The Hartree–Fock weight in H₂CGeH₂, from energy moments

H₂CGeH₂ has the twofold axis z pointing from C to Ge, and its two ends twisted by τ from the planar (yz) form. It has C–H = 1.09 Å, C–Ge = 1.78 Å, Ge–H′ = 1.53 Å, ∠HCGe = 122°, ∠H′GeC = 122° and τ = 0°. Ĥ is the Coulomb Hamiltonian of 10 electrons (32 more are frozen) in 9 orbitals: 10a₁² 4b₂² 11a₁² 5b₂² 4b₁² of Hartree–Fock (RHF) in cc-pVDZ, and the span of their 4 most occupied MP2 natural virtuals. Its rounded integrals define a finite-basis problem, not the continuum one. Energies are in mEh, with totals counted from E(RHF) = −2115.456 Eh. The Fock levels are 10a₁ −687 (48% on Ge), 4b₂ −573 (47% on C), 11a₁ −483 (40% on C), 5b₂ −479 (57% on H′), 4b₁ −302 (57% on C), 5b₁ 172 (52% on Ge), 12a₁ 389 (41% on Ge), 6b₂ 415 and 7b₂ 634 (48% on C). Percentages are uncertified weights of orbitals on sets of like atoms and, below, of vectors in excitations i → a of the RHF determinant (only the largest are listed).

ψ is the lowest of 1408 ¹A₁ states (in C₂v), with energy E₀. Bound w = |⟨Φ|ψ⟩|², for the RHF determinant Φ, from its Lanczos coefficients a_k (diagonal) and b_k, which encode its energy moments, and a sharp floor under the second level. Bounds are rounded outwards. Widths are taken from the printed bounds; other table entries, intermediate steps and diagnostics use unrounded values.

As exceptions, (V/D)², the share of the variance and the share of the slack come from the printed numbers.

The second ¹A₁ level (89% 4b₁ → 5b₁), rounded down, is β = 235. A verified Cholesky factorization of Ĥ − β plus a rank-one term proves that only ψ lies below it (this step needs the whole matrix, and is not timed below). So w is Φ's whole weight below 235. These are the heaviest excitations in ψ, each with the norm V and mean energy D of its part of ĤΦ, and the first-order weight (V/D)² (all uncertified):
excitation | coupling V | energy D | (V/D)² | weight in ψ
4b₁² → 5b₁² | 111 | 469 | 0.056 | 0.032
11a₁ 4b₁ → 5b₁ 12a₁ | 132 | 979 | 0.018 | 0.0090
4b₂ 4b₁ → 5b₁ 7b₂ | 99 | 1266 | 0.0061 | 0.0026
11a₁² → 12a₁² | 77 | 1168 | 0.0043 | 0.0025
4b₂² → 7b₂² | 95 | 1730 | 0.0030 | 0.0024

Their V² make up 59% of the variance, b₁² = 303.46². With a₁ = 0, Cantelli's inequality gives w ≥ 235²/(235² + 303.46²) ≈ 0.374. Next, a₂ = 1501.49, so the Ritz values are 750.745 ∓ √(750.745² + 303.46²) = −59.01 and 1560.50. As E₀ is below the first, averaging (Ĥ − 1560.50)² in Φ gives w ≤ (303.46² + 1560.50²)/1619.51² ≈ 0.964 (Gauss). For the other side, the pivots of the Lanczos matrix minus β start from d₁ = −235, with d₂ = 1501.49 − 235 + 303.46²/235 = 1658.4. Closing the chain with a* = β + b₂²/d₂ = 235 + 617.60²/1658.4 = 465.0 makes β an eigenvalue, with the levels −99.5, 235 and 1831 (Gauss–Radau) and the lowest eigenvector (1, −0.3279, 0.3588). No spectrum with these moments has less weight below β (Chebyshev–Markov–Stieltjes), so w ≥ 1/(1 + 0.3279² + 0.3588²) ≈ 0.808.

Repeating this for 10 steps (8 ms to find a_k and b_k), the lowest levels also enclose E₀ (Lehmann, Ritz). The last column uses the uncertified w = 0.93514:
k | a_k | b_k | d_k | a* | E₀ ≥ | E₀ ≤ | w ≥ | w ≤ | width/(1 − w)
1 | 0 | 303 | −235 | −157 | −391.9 | 0 | 0.374 | 1 | 9.7
2 | 1501 | 618 | 1658 | 465 | −99.6 | −59.0 | 0.808 | 0.964 | 2.4
3 | 2070 | 1106 | 1605 | 997 | −76.8 | −66.2 | 0.898 | 0.951 | 0.82
4 | 2324 | 1217 | 1326 | 1352 | −72.7 | −68.9 | 0.919 | 0.943 | 0.37
5 | 3157 | 1496 | 1805 | 1475 | −71.3 | −69.8 | 0.928 | 0.939 | 0.17
6 | 3287 | 1750 | 1812 | 1926 | −70.84 | −70.21 | 0.9314 | 0.9368 | 0.083
7 | 4188 | 1672 | 2262 | 1471 | −70.60 | −70.36 | 0.9334 | 0.9358 | 0.037
8 | 3874 | 1706 | 2404 | 1446 | −70.493 | −70.409 | 0.93443 | 0.93535 | 0.014
9 | 4052 | 1794 | 2606 | 1470 | −70.453 | −70.423 | 0.93487 | 0.93522 | 0.0054
10 | 4004 | 1806 | 2534 | 1522 | −70.4385 | −70.4286 | 0.93504 | 0.93517 | 0.0020

At k = 3, 70% of the slack is in the lower bound, whose spectrum puts 0.067 at 235. The true second level has 2.3×10⁻⁶, and the heaviest excited levels have 0.021 at 399 (85% 4b₁² → 5b₁²), 0.0031 at 763 (74% 4b₁² → 12a₁²) and 0.0024 at 885 (24% 4b₁² → 6b₂²), uncertified. Lowering β to 82 or −9 would leave w ≥ 0.787 or 0.412. Knowing E₀ = −70.43 would give Eckart's w ≥ 235/305.43 ≈ 0.769, and Gordon's w ≤ 1/(1 + (70.43/303.46)²) ≈ 0.949, and then [0.914, 0.941] at k = 2, [0.9289, 0.9367] at k = 3 and [0.9328, 0.9357] at k = 4.